Weighted clusters for a compass-type model on the J₁–J₂ square lattice, K = (1, 0.4)

Spins 1/2 with Pauli matrices σ = (X, Y, Z) sit on the infinite J₁–J₂ square lattice. Its 2D cell has one site (A), and A(1,0) is A shifted by (1,0) cells. Each cell's four bonds form two symmetry classes:
class 1, K₁ = 1: x-bond A–A(1,0); y-bond A–A(0,1) (first neighbours, making a connected net)
class 2, K₂ = 0.4: x-bond A–A(1,1); y-bond A–A(1,−1) (second neighbours, making separate nets)
H = Σ K σᵞᵢσᵞⱼ counts each bond once. Here γ is the bond's own axis. Bound the ground-state energy per site, e.

Bounds are rounded outwards (lower ones down, upper ones up). Unless stated otherwise, gaps and percentages come from the printed numbers.

Let k₁, k₂ be the means of ⟨σᵞσᵞ⟩ over each class. Then e = 2k₁ + 0.8 k₂. A symmetry that permutes the bonds' axes permutes X, Y and Z with them, by a rotation that includes time reversal if the permutation is odd. A site's half of its bonds splits by axis into anticommuting sums, with norms (1.4, 1.4) at A. Their squares add, so e ≥ −√(1.4² + 1.4²) ≥ −1.9799.

Any state bounds e from above. These repeat a unit along the given cell vectors, perhaps with commuting or disjoint gates on top, so that interval arithmetic can evaluate them on the infinite lattice.
optimized unit | repeated by | e ≤
two unentangled spins | (1,0) (0,2) | −1.4 + 10⁻⁶
two spins with 8 commuting gates exp(−iθSᶻSᶻ), one a bond, in local axes | (1,0) (0,2) | −1.5042
one 16-site cluster | (4,0) (0,4) | −1.4791
one 16-site cluster joined by three 4-site gates | (4,0) (0,4) | −1.5062

For Anderson's cluster bound, spread one cell's total couplings, 2 for k₁ and 0.8 for k₂, over the matching terms in a cluster, to make an operator W. Averaged over its symmetry copies, ⟨W⟩ = e in the ground state, so e ≥ λ for its lowest eigenvalue λ. The weights can be tuned, and other terms added with weights that cancel over equivalent places, since neither changes that average. These are six of 49 clusters tried with tuned weights, each the best trade-off of bound and simplicity in its size range, except III, picked as a weaker contrast:
I, A with four of its eight neighbours: A, A(−1,0), A(0,−1), A(−1,−1), A(0,1)
II, A with six of its eight neighbours: A, A(−1,0), A(0,−1), A(−1,−1), A(0,1), A(1,0), A(−1,1)
III, a class-2 square with four of its 17 neighbours: A, A(1,1), A(2,0), A(1,−1), A(0,1), A(0,−1), A(2,1), A(2,−1)
IV, A with its eight neighbours: A, A(1,0), A(−1,0), A(0,1), A(0,−1), A(1,1), A(1,−1), A(−1,1), A(−1,−1)
V, a triangle with eight of its twelve neighbours: A, A(1,0), A(0,−1), A(1,−1), A(−1,0), A(0,1), A(−1,−1), A(1,1), A(2,0), A(2,−1), A(−1,1)
VI, A with its eight neighbours and four further sites: A, A(1,0), A(−1,0), A(0,1), A(0,−1), A(1,1), A(1,−1), A(−1,1), A(−1,−1), A(2,0), A(−2,0), A(0,2), A(0,−2)

The table has certified lower bounds on e, with the number of free weights in brackets. The gap is from a row's best bound to the best trial state's energy, relative to that energy's magnitude, 1.5062.
cluster | sites | bonds by class | equal weights | tuned weights | added pair terms | added four-site terms | gap | seconds
I | 5 | 5+3 | −1.7266 | −1.7195 (6) | −1.6936 (18) | −1.6906 (36) | 12% | 0.2
II | 7 | 8+6 | −1.6703 | −1.6483 (12) | −1.6209 (48) | not run | 7.6% | 1
III | 8 | 8+4 | −1.8366 | −1.8366 (1) | −1.6955 (6) | −1.6829 (12) | 12% | 0.7
IV | 9 | 12+8 | −1.6348 | −1.6075 (3) | −1.5903 (12) | not run | 5.6% | 0.6
V | 11 | 15+11 | −1.6245 | −1.5880 (24) | −1.5688 (135)* | not run | 4.2% | 44
VI | 13 | 16+16 | −1.6061 | −1.5765 (6) | −1.5599 (33) | not run | 3.6% | 47
A * marks a search that stopped early. On VI, tuned weights close 30% of the gap from −1.6061 and added pair terms 17%. The 7 sites of II beat the 8 of III by 0.062.

Number the sites of VI from 1 to 13. Each row's terms share its weight evenly.
for | terms | equal weight | mean in a ground state of that W | tuned weight
k₁ | 1–2, 1–3, 1–4, 1–5 | 0.5 | −0.558 | 0.84
k₁ | 2–6, 3–9, 4–8, 5–7 | 0.5 | −0.588 | 0.48
k₁ | 2–7, 3–8, 4–6, 5–9 | 0.5 | −0.545 | 0.44
k₁ | 2–10, 3–11, 4–12, 5–13 | 0.5 | −0.665 | 0.24
k₂ | 1–6, 1–7, 1–8, 1–9 | 0.2 | −0.491 | 0.28
k₂ | 2–4, 2–5, 3–4, 3–5 | 0.2 | −0.502 | 0.37
k₂ | 6–10, 7–13, 8–12, 9–11 | 0.2 | −0.494 | 0.13
k₂ | 6–12, 7–10, 8–11, 9–13 | 0.2 | −0.655 | 0.02
Equal weights let k₁ be −0.665 on 2–10 but −0.545 on the equivalent 2–7. Tuning gives these two terms the weights 0.060 and 0.11, and both means become −0.576 in a mixture of the tuned W's lowest states. With these rounded weights, interval Cholesky factorization proves W ≥ −1.5765, so e ≥ −1.5765.

That optimum still tells apart operators that the lattice makes equivalent. Added terms equalize the sets (a), (b) and (c) in turn, each the best of up to four tried, using eight of the 27 further free weights.
set | added terms | mean just before its turn | weight
(a) | X₁X₄, X₁X₅, Y₁Y₂, Y₁Y₃ | 0.531 | −0.13
(a) | X₂X₆, X₃X₉, Y₅Y₇, Y₄Y₈ | 0.579 | 0.11
(a) | X₃X₈, X₂X₇, Y₄Y₆, Y₅Y₉ | 0.548 | 0.07
(a) | X₄X₁₂, X₅X₁₃, Y₂Y₁₀, Y₃Y₁₁ | 0.492 | −0.05
(b) | X₁X₁₂, X₁X₁₃, Y₁Y₁₀, Y₁Y₁₁ | 0.449 | −0.09
(b) | X₄X₅, Y₂Y₃ | 0.470 | −0.01
(b) | X₆X₇, X₈X₉, Y₆Y₈, Y₇Y₉ | 0.505 | 0.1
(c) | X₁X₇, X₁X₈, Y₁Y₆, Y₁Y₉ | −0.486 | 0.1
(c) | X₃X₅, X₂X₄, Y₃Y₄, Y₂Y₅ | −0.497 | 0
(c) | X₆X₁₀, X₉X₁₁, Y₈Y₁₂, Y₇Y₁₃ | −0.547 | −0.05
(c) | X₉X₁₃, X₆X₁₂, Y₇Y₁₀, Y₈Y₁₁ | −0.523 | −0.05
The eight earlier weights are now 1.03, 0.4, 0.33, 0.24, 0.45, 0.28, 0.06, 0.01. With this rounding, W ≥ −1.5663, so e ≥ −1.5663, a gain of 0.0102. With unrounded weights, the three steps bring 51%, 24% and 25% of the gain. The table's −1.5599 comes from a separate certificate, with all 33 free weights tuned to seven decimals.

The best lower bound is the table's entry for VI with added pair terms, whose certificate isn't printed. So −1.5599 ≤ e ≤ −1.5062, which is 0.1062 to 0.1599 below the unentangled state's −1.4. Diagonalizing 16 sites with periods (4,0) (0,4) gives an uncertified −1.5440.
uncertified mean | optimum of cluster VI | best trial state | difference × coefficient in e
k₁ | −0.5678 | −0.5546 | 0.0264
k₂ | −0.5302 | −0.4963 | 0.0271
The last column adds up to 0.0535, which differs from cluster VI's gap of 0.0537 owing to rounding.

Retuning cluster V, without added terms, at other values of K₂ gives these bounds, beside its uncertified means:
K₂ | e ≥ | k₁ | k₂
−0.2 | −1.3800 | −0.59 | 0.50
0 | −1.2187 | −0.61 | −0.0003
0.2 | −1.3800 | −0.59 | −0.50
0.6 | −1.8062 | −0.57 | −0.55
0.8 | −2.0303 | −0.56 | −0.57
1.2 | −2.4898 | −0.55 | −0.58
Used as a trial state at another K₂, the original ground state has energy e + (2k₂)(K₂ − 0.4), which can't be below that row's bound. Since e ≤ −1.5062, K₂ = 1.2 gives k₂ ≥ (−2.4898 + 1.5062)/1.6 ≥ −0.615 and K₂ = 0 gives k₂ ≤ (−1.2187 + 1.5062)/(−0.8) ≤ −0.359.